Extended Bose–Hubbard model on the ABAB chain at filling 1/3

Each site of the infinite ABAB chain (sites of two types alternate) holds any number of bosons, n = b†b. An A site (1/2 of all) has 2 neighbours, and a B site has 2 neighbours.
H = −Σ_⟨ij⟩ K_ij + 2 Σ_⟨ij⟩ n_i n_j + Σ u_i, with K_ij = b_i†b_j + h.c. and u = 2n(n − 1), to which B sites add n.
Bound e, the lowest energy per site at mean density ⟨n⟩ = 1/3.

Bounds and percentage ranges are rounded outwards (lower ends down, upper ends up). Gaps and other percentages come from the printed numbers.

Anderson's bound writes H as a sum of overlapping cluster Hamiltonians h, each at least its lowest level. A chemical potential handles the density: replacing u by v = u + 1.56n shifts e by 0.52. Each h conserves N = Σ n, so small N can be diagonalized (levels at or near the minimum are rounded down, to certified floors). For the tail of large N, h is bounded by a sum of one-site floors, since ±K_ij ≤ n_i + n_j, and n_i n_j ≥ 0.
A bond, from A to B, has h = −K₁₂ + 2n₁n₂ + ½v₁ + ½v₂. On |0, 2⟩, |1, 1⟩, |2, 0⟩ it is [4.56, −√2, 0; −√2, 4.06, −√2; 0, −√2, 3.56]. For N = 0…2 the lowest levels are 0, −0.0008, 1.998. For whole n the floor is n² − 1.22n ≥ 0.3n − 0.52 on A and n² − 0.72n ≥ 0.3n − 0.02 on B, so h ≥ 0.3N − 0.54, which is at least 0.06 from N = 2 on. So e ≥ −0.52 − 0.0008 ≥ −0.521.

For the star of bonds around an A site, let h be 0.32n at the centre, plus the mean of 0.36u − 0.04n − 0.32K + 0.72n n_centre over its 2 neighbours. For N = 0…2 the lowest levels are 0, −0.0001, 0.183. For whole n the floor is 0 ≥ 0 on the centre and 0.36n² − 0.36n ≥ 0 on each of 2 tips, so h ≥ 0 for all N.
For the star of bonds around a B site, let h be 0.64u + 0.05n at the centre, plus the mean of u − 0.31n − 1.68K + 3.28n n_centre over its 2 neighbours. For N = 0…4 the lowest levels are 0, −0.9934, −0.992, 0.297, 2.434. For whole n the floor is 1.28n² − 2.27n ≥ 1.2n − 2.19 on the centre and n² − 1.995n ≥ 1.2n − 2.39 on each of 2 tips, so h ≥ 1.2N − 6.97, which is at least −0.97 from N = 5 on.
The stars add up to H with u replaced by u + 0.01n, so e ≥ −1/300 + 1/2 × (−0.0001) + 1/2 × (−0.9934) ≥ −0.501.

Trial states bound e from above. The best Gutzwiller product of one-site states that was found has probabilities P(0), P(1), … ≈ 0.524, 0.455, 0.021, <0.001, … with |⟨b⟩| = 0.63 on A, and 0.836, 0.159, 0.005, <0.001, … with |⟨b⟩| = 0.41 on B. From its unrounded amplitudes, on-site energy 0.139, neighbours' interaction 0.169 and hopping −0.512 give e ≤ −0.204. Products of clusters of 2 sites, holding 1/2 of the bonds, give −0.273. Matrix-product states of bond dimension 2, 4, 8 and 12 give −0.372, −0.383, −0.384 and −0.385.

In the table, a cluster's bonds first have equal weights within a class, each with its share of its ends. Then each u, n, K_ij and n_i n_j gets its own weight. The chemical potential is optimized for every entry. Sectors up to the listed N are certified one by one, on symmetric states, which hold the lowest level by Perron–Frobenius. An asterisk means that the tail's floor is reached, so a higher N could do better. Gaps from the reweighted bounds to −0.385 are relative to T = 0.555, the size of the hopping energy in the matrix-product state.
clusters | sites | N ≤ | states in the largest sector | e ≥ (equal) | e ≥ (reweighted) | gap | seconds
bonds | 2 | 24 | 25 | −0.521 | −0.521 | 25% | 0.09
stars | 3, 3 | 4 | 9 | −0.521 | −0.501* | 21% | 0.1
4 consecutive sites | 4 | 6 | 84 | −0.439 | −0.430 | 8.1% | 0.4
5 consecutive sites | 5, 5 | 7 | 170 | −0.436 | −0.416 | 5.6% | 0.8
6 consecutive sites | 6 | 14 | 11628 | −0.445 | −0.419* | 6.1% | 21
7 consecutive sites | 7, 7 | 12 | 9324 | −0.419 | −0.401 | 2.9% | 7
8 consecutive sites | 8 | 13 | 77520 | −0.418 | −0.399* | 2.5% | 79
9 consecutive sites | 9, 9 | 12 | 63090 | −0.422* | −0.398* | 2.3% | 36
10 consecutive sites | 10 | 11 | 167960 | −0.435* | −0.430* | 8.1% | 110

For the 9 consecutive sites, leaving the weights of n, of u or of the bonds unoptimized gives −0.399, −0.400 or −0.411. With all weights free, also making equivalent sites agree on every P(n) up to n = 4 adds nothing visible. Thus −0.398 ≤ e ≤ −0.385, and the Gutzwiller bound is too high by 32% to 35% of T.

With the hopping scaled by s, using reweighted 5 consecutive sites:
s | e ≥ | Gutzwiller e ≤ | its largest |⟨b⟩|
1/4 | −0.045 | −0.007 | 0.48
1/2 | −0.147 | −0.034 | 0.53
3/4 | −0.275 | −0.095 | 0.60
5/4 | −0.564 | −0.342 | 0.62
3/2 | −0.716 | −0.491 | 0.62
2 | −1.029 | −0.803 | 0.61
As e is concave in s, the true hopping energy at s = 1 is at least (−1.029 + 0.385)/1 = −0.644 and at most (−0.385 + 0.147)/0.5 = −0.476.